Stability against breakup of μ⁺ e⁺ μ⁻ e⁻

Four point charges move in continuous three-dimensional space, with H = Σ pᵢ²/2mᵢ + Σᵢ<ⱼ qᵢqⱼ/rᵢⱼ and ħ = 1. Particles 1 to 4 are μ⁺, μ⁻, e⁺, e⁻, with charges +1, −1, +1, −1 and masses 206.77, 206.77, 1, 1 in electron masses, so that energies are in hartree. Only Coulomb forces act, and nothing decays. E is the bottom of the spectrum, at zero total momentum. Labels such as 12 name groups of particles. Is there a bound state, and by how much?

All bounds are rounded outwards (lower ones down, upper ones up). Percentages come from the printed numbers and, except the first trial function's, are rounded down.

By the HVZ theorem the continuum starts at the lowest breakup into two fragments. A trial energy proves binding only against lower bounds on those. A fragment with no attraction counts as 0, and a pair with attraction −g/r and ν = 1/mᵢ + 1/mⱼ has −g²/(2ν). Triples are bounded below by a verified local energy (Barta) or by their pairs. Upper bounds come from Gaussians or from their own breakups. Rounded outwards:
12 (μ⁺ μ⁻): g = 1, ν = 1/206.77 + 1/206.77, energy [−51.693, −51.692]
14 (μ⁺ e⁻), 23: g = 1, ν = 1/206.77 + 1, energy [−0.498, −0.497]
34 (e⁺ e⁻): g = 1, ν = 2, energy −0.25
123 (μ⁺ μ⁻ e⁺), 124: [−51.784, −51.692], not shown to be below its pair 12
134 (μ⁺ e⁺ e⁻), 234: [−0.499, −0.497], not shown to be below its pair 14

The breakups, up to symmetry, are:
fragments | their charges | energy
12 + 34 | 0, 0 | [−51.943, −51.942]
123 + 4 | +1, −1 | [−51.784, −51.692]
14 + 23 | 0, 0 | [−0.996, −0.994]
134 + 2 | +1, −1 | [−0.499, −0.497]
13 + 24 | +2, −2 | 0
The lowest is 12 + 34.

A first trial function is exp(−Σ aᵢⱼrᵢⱼ²), with a₁₂ = 3000, a₁₄ = a₂₃ = 0.0019, a₃₄ = 0.070 and the rest zero. Its kinetic energy is (3/2)Σaν ≈ (3/2)(3000 × 0.009673 + 2 × 0.0019 × 1.005 + 0.070 × 2) ≈ 43.7. Each ⟨1/r⟩ is √(8/(πΩ)), where Ω is the pair's resistance in a network of conductances aᵢⱼ: Ω₁₂ = 3.333×10⁻⁴, Ω₁₃ = Ω₂₄ = 266.7, Ω₁₄ = Ω₂₃ = 266.7, Ω₃₄ = 14.09. The potential energy is −87.41 + 2 × 0.09771 − 2 × 0.09771 − 0.4251 ≈ −87.8. The total, about −44.1, is 15% short of −51.943.

Sums of such Gaussians, symmetrized and with every aᵢⱼ locally optimized as a random search adds terms, under a growing cap on their widths, give in ball arithmetic the upper bounds U. Margins are relative, and rounded down.
Gaussians | U | margin below −51.943 | seconds
1 | −44.0 | −15.3% | 0.2
3 | −51.5 | −0.853% | 0.6
8 | −51.6 | −0.661% | 1.6
20 | −51.715 | −0.439% | 3.2
60 | −51.866 | −0.149% | 6.6
200 | −51.916 | −0.0520% | 22
With one Gaussian, this search's gain over the function above is lost in the rounding.

The best U stays 0.026 above the fragments' upper bound, with ⟨r₁₃⟩ = 8.4 in the last trial state. So no binding is found, though these bounds don't exclude it. A separate splitting of H into triples gives E ≥ −52.06, so the binding energy is at most 0.118.